Sobolev-type inequalities for a quadratic-plus-quartic potential in three dimensions

(a) A particle in three dimensions has H = −∇² + V with V = 2r⁴ + r²/4 (ħ²/2m = 1). E₀ is its lowest energy with angular momentum ℓ = 3. Bound E₀ from below by integrals over the classically allowed region.
(b) As in (a), with V = 2r⁴ + 2r².
(c) As in (a), with V = 2r⁴ + 9r².

Bounds are rounded outwards (lower ones down, upper ones up), and integrals are rounded up. Gaps and percentages come from the rounded numbers as printed.

(a) Writing ψ = r³Yf(r), with Y a spherical harmonic, makes f a radial function in 9 dimensions, with ∇²f = f″ + 8f′/r and weight r⁸.

On the line, a well −v binds with energy at most κ², where κ^(2p − 1) = Cₚ∫vᵖ, C₁ = 1/2, C₂ = 3/16 and C₃ = 5/36 (Keller's sharp form of Sobolev's inequality). In the variable ln r, H ≥ μ says that the well r²(μ − V) binds with κ ≤ 7/2. V increases, so for μ = V(R) it is enough that Cₚ∫r^(2p − 1)(μ − V)ᵖ dr over (0, R) is at most (7/2)^(2p − 1).

With r = Rs, μ − V = a(1 − s⁴) + b(1 − s²), where a = 2R⁴ and b = R²/4. Let Iₚ = ∫r^(2p − 1)(μ − V)ᵖ over (0, R).

I₁ = R²(a/3 + b/4) = 2R⁶/3 + R⁴/16. At R = 1.45, with each term rounded up, that is at most 6.197 + 0.277 = 6.474, within the allowed 7, so E₀ ≥ 2·1.45⁴ + (1/4)·1.45² > 9.366.

I₂ = R⁴(a²/12 + 7ab/60 + b²/24) = R¹²/3 + 7R¹⁰/120 + R⁸/384. At R = 1.71, with each term rounded up, that is at most 208.4 + 12.5 + 0.2 = 221.1, within the allowed 686/3, so E₀ ≥ 2·1.71⁴ + (1/4)·1.71² > 17.831.

I₃ = R⁶(8a³/315 + 29a²b/560 + ab²/28 + b³/120) = 64R¹⁸/315 + 29R¹⁶/560 + R¹⁴/224 + R¹²/7680. At R = 1.715, with each term rounded up, that is at most 3347 + 291 + 9 + 1 = 3648, within the allowed 151263/40, so E₀ ≥ 2·1.715⁴ + (1/4)·1.715² > 18.036.

Upper bound. The mean energy of any trial state is at least E₀. The state f = e^(−ar²/2) has ⟨rⁿ⁺²⟩/⟨rⁿ⟩ = (n + 9)/(2a), and kinetic energy 9a/2. So ⟨H⟩ = 9a/2 + 99/(2a²) + 9/(8a), which has a minimum near a = 2.83, and a = 11/4 gives E₀ ≤ 99/8 + 72/11 + 9/22 = 1701/88 < 19.330.

A more flexible state does better. Take f = (1 + 7r²/6)φ with φ = e^(−7r²/4), so that f′/φ = −49r³/12 − 7r/6. Averaging over the normalized φ², ⟨rⁿ⁺²⟩/⟨rⁿ⟩ = (n + 9)/7, so ⟨r²⟩ = 9/7, ⟨r⁴⟩ = 99/49, ⟨r⁶⟩ = 1287/343 and ⟨r⁸⟩ = 19305/2401. Then
  norm = ⟨49r⁴/36 + 7r²/3 + 1⟩ = 11/4 + 3 + 1 = 27/4
  kinetic = ⟨2401r⁶/144 + 343r⁴/36 + 49r²/36⟩ = 1001/16 + 77/4 + 7/4 = 1337/16
  potential = ⟨49r⁸/18 + 721r⁶/144 + 31r⁴/12 + r²/4⟩ = 2145/98 + 14729/784 + 1023/196 + 9/28 = 36233/784
and E₀ ≤ (1337/16 + 36233/784)/(27/4) = 50873/2646 < 19.227.

So 18.036 ≤ E₀ ≤ 19.227, a gap of 6.2% of the height above the bottom of the well. Numerically (uncertified) E₀ ≈ 19.2068. On the same scale the lower bounds 9.366, 17.831 and 18.036 miss it by 51%, 7.2% and 6.1%, and the upper bounds 19.330 and 19.227 by 0.64% and 0.11%.

(b) With r = Rs, μ − V = a(1 − s⁴) + b(1 − s²), where a = 2R⁴ and b = 2R².

I₁ = R²(a/3 + b/4) = 2R⁶/3 + R⁴/2. At R = 1.4, with each term rounded up, that is at most 5.02 + 1.921 = 6.941, within the allowed 7, so E₀ ≥ 2·1.4⁴ + 2·1.4² = 7252/625 > 11.603.

I₂ = R⁴(a²/12 + 7ab/60 + b²/24) = R¹²/3 + 7R¹⁰/15 + R⁸/6. At R = 1.655, with each term rounded up, that is at most 140.8 + 72 + 9.4 = 222.2, within the allowed 686/3, so E₀ ≥ 2·1.655⁴ + 2·1.655² > 20.482.

I₃ = R⁶(8a³/315 + 29a²b/560 + ab²/28 + b³/120) = 64R¹⁸/315 + 29R¹⁶/70 + 2R¹⁴/7 + R¹²/15. At R = 1.66, with each term rounded up, that is at most 1862 + 1378 + 345 + 30 = 3615, within the allowed 151263/40, so E₀ ≥ 2·1.66⁴ + 2·1.66² > 20.697.

Upper bound. The state f = e^(−ar²/2) has ⟨rⁿ⁺²⟩/⟨rⁿ⟩ = (n + 9)/(2a), and kinetic energy 9a/2. So ⟨H⟩ = 9a/2 + 99/(2a²) + 9/a, which has a minimum near a = 3.04, and a = 3 gives E₀ ≤ 27/2 + 11/2 + 3 = 22.

A more flexible state does better. Take f = (1 + r²)φ with φ = e^(−15r²/8), so that f′/φ = −15r³/4 − 7r/4. Averaging over the normalized φ², ⟨rⁿ⁺²⟩/⟨rⁿ⟩ = 2(n + 9)/15, so ⟨r²⟩ = 6/5, ⟨r⁴⟩ = 44/25, ⟨r⁶⟩ = 1144/375 and ⟨r⁸⟩ = 2288/375. Then
  norm = ⟨r⁴ + 2r² + 1⟩ = 44/25 + 12/5 + 1 = 129/25
  kinetic = ⟨225r⁶/16 + 105r⁴/8 + 49r²/16⟩ = 429/10 + 231/10 + 147/40 = 2787/40
  potential = ⟨2r⁸ + 6r⁶ + 6r⁴ + 2r²⟩ = 4576/375 + 2288/125 + 264/25 + 12/5 = 652/15
and E₀ ≤ (2787/40 + 652/15)/(129/25) = 67885/3096 < 21.927.

So 20.697 ≤ E₀ ≤ 21.927, a gap of 5.6% of the height above the bottom of the well. Numerically (uncertified) E₀ ≈ 21.9195. On the same scale the lower bounds 11.603, 20.482 and 20.697 miss it by 47%, 6.6% and 5.6%, and the upper bounds 22.000 and 21.927 by 0.37% and 0.034%.

(c) With r = Rs, μ − V = a(1 − s⁴) + b(1 − s²), where a = 2R⁴ and b = 9R².

I₁ = R²(a/3 + b/4) = 2R⁶/3 + 9R⁴/4. At R = 1.2, with each term rounded up, that is at most 1.991 + 4.666 = 6.657, within the allowed 7, so E₀ ≥ 2·1.2⁴ + 9·1.2² = 10692/625 > 17.107.

I₂ = R⁴(a²/12 + 7ab/60 + b²/24) = R¹²/3 + 21R¹⁰/10 + 27R⁸/8. At R = 1.48, with each term rounded up, that is at most 36.9 + 105.9 + 77.7 = 220.5, within the allowed 686/3, so E₀ ≥ 2·1.48⁴ + 9·1.48² > 29.309.

I₃ = R⁶(8a³/315 + 29a²b/560 + ab²/28 + b³/120) = 64R¹⁸/315 + 261R¹⁶/140 + 81R¹⁴/14 + 243R¹²/40. At R = 1.49, with each term rounded up, that is at most 267 + 1101 + 1539 + 728 = 3635, within the allowed 151263/40, so E₀ ≥ 2·1.49⁴ + 9·1.49² > 29.838.

Upper bound. The state f = e^(−ar²/2) has ⟨rⁿ⁺²⟩/⟨rⁿ⟩ = (n + 9)/(2a), and kinetic energy 9a/2. So ⟨H⟩ = 9a/2 + 99/(2a²) + 81/(2a), which has a minimum near a = 3.84, and a = 15/4 gives E₀ ≤ 135/8 + 88/25 + 54/5 = 6239/200 = 31.195.

So 29.838 ≤ E₀ ≤ 31.195, a gap of 4.4% of the height above the bottom of the well. Numerically (uncertified) E₀ ≈ 31.1575. On the same scale the lower bounds 17.107, 29.309 and 29.838 miss it by 45%, 5.9% and 4.2%, and the upper by 0.12%.